The vorticity at which a superconducting disc nucleates in a non-uniform field

The linearized Ginzburg–Landau operator H = (−i∇ − A)² acts on the continuum disc r < 1, with ∂ψ/∂r = 0 at r = 1. The field is B = −2 + 4r², so A_φ = −r + r³. Which angular factor e^(imφ) has the lowest level E, and what is E?

Bounds are rounded outwards (lower ones down, upper ones up). Gaps come from the printed numbers.

The enclosed flux is Φ = −r² + r⁴ quanta, and sector m has the potential (m − Φ)²/r². Since −0.25 ≤ Φ ≤ 0, any m < −1 or m > 0 has a higher potential everywhere than the nearer of those two, and can't be lowest. Put x = r² and write the radial function as r^|m| f(x). For f > 0 obeying the boundary conditions, a sector's lowest level lies within the range of Hf/f (Barta). When its numerator and denominator are expanded in x^j(1 − x)^(n − j), with n the larger degree, Hf/f is a weighted mean of the ratios of their coefficients. Numerical solutions suggest separating the sectors at 1.6.

m = 0: Hf = −4x f″ − 4f′ + (x − 2x² + x³)f, with f′(1) = 0.
  f = 1, f′ = 0,
  Hf/f = x − 2x² + x³.
The ratios are 0/1 ≈ 0.00, 1/3 ≈ 0.33, 0/3 ≈ 0.00, 0/1 ≈ 0.00, all below 1.6.

m = −1: Hf = −4x f″ − 8f′ − (2 − 3x + 2x² − x³)f, with f′(1) = −½f(1).
  f = 7 − 4x + x², f′ = −4 + 2x,
  Hf/f = (18 + 5x − 28x² + 18x³ − 6x⁴ + x⁵)/(7 − 4x + x²).
The ratios are 18/7 ≈ 2.57, 95/31 ≈ 3.06, 172/55 ≈ 3.13, 144/49 ≈ 2.94, 56/22 ≈ 2.55, 8/4 ≈ 2.00, all above 1.6.

So the ground state has m = 0. Polynomials fitted to flatten Hf/f about the numerical energies, checked exactly, for it and for m = −1, which lies about 2.60 higher:
degree | E ≥ | E ≤ | m = −1 level ≥ | ≤ | E's gap/splitting | seconds
3 | 0.051 | 0.115 | 2.62 | 2.75 | 0.025 | 0.01
4 | 0.083230 | 0.083317 | 2.677 | 2.691 | 3.3e-5 | 0.01
6 | 0.083255 | 0.083291 | 2.683997 | 2.684096 | 1.4e-5 | 0.02
8 | 0.083273364 | 0.083273381 | 2.68404690 | 2.68404757 | 6.5e-9 | 0.03

The candidate sectors' lowest levels are about 2.684 (m = −1) and 0.083 (m = 0).

The lowest sector as B is scaled:
factor | m | lower | upper
0.3 | 0 | 0.0074 | 0.0075
0.55 | 0 | 0.0252 | 0.0253
0.85 | 0 | 0.0601 | 0.0602
1 | 0 | 0.0832 | 0.0833
1.1 | 0 | 0.1007 | 0.1008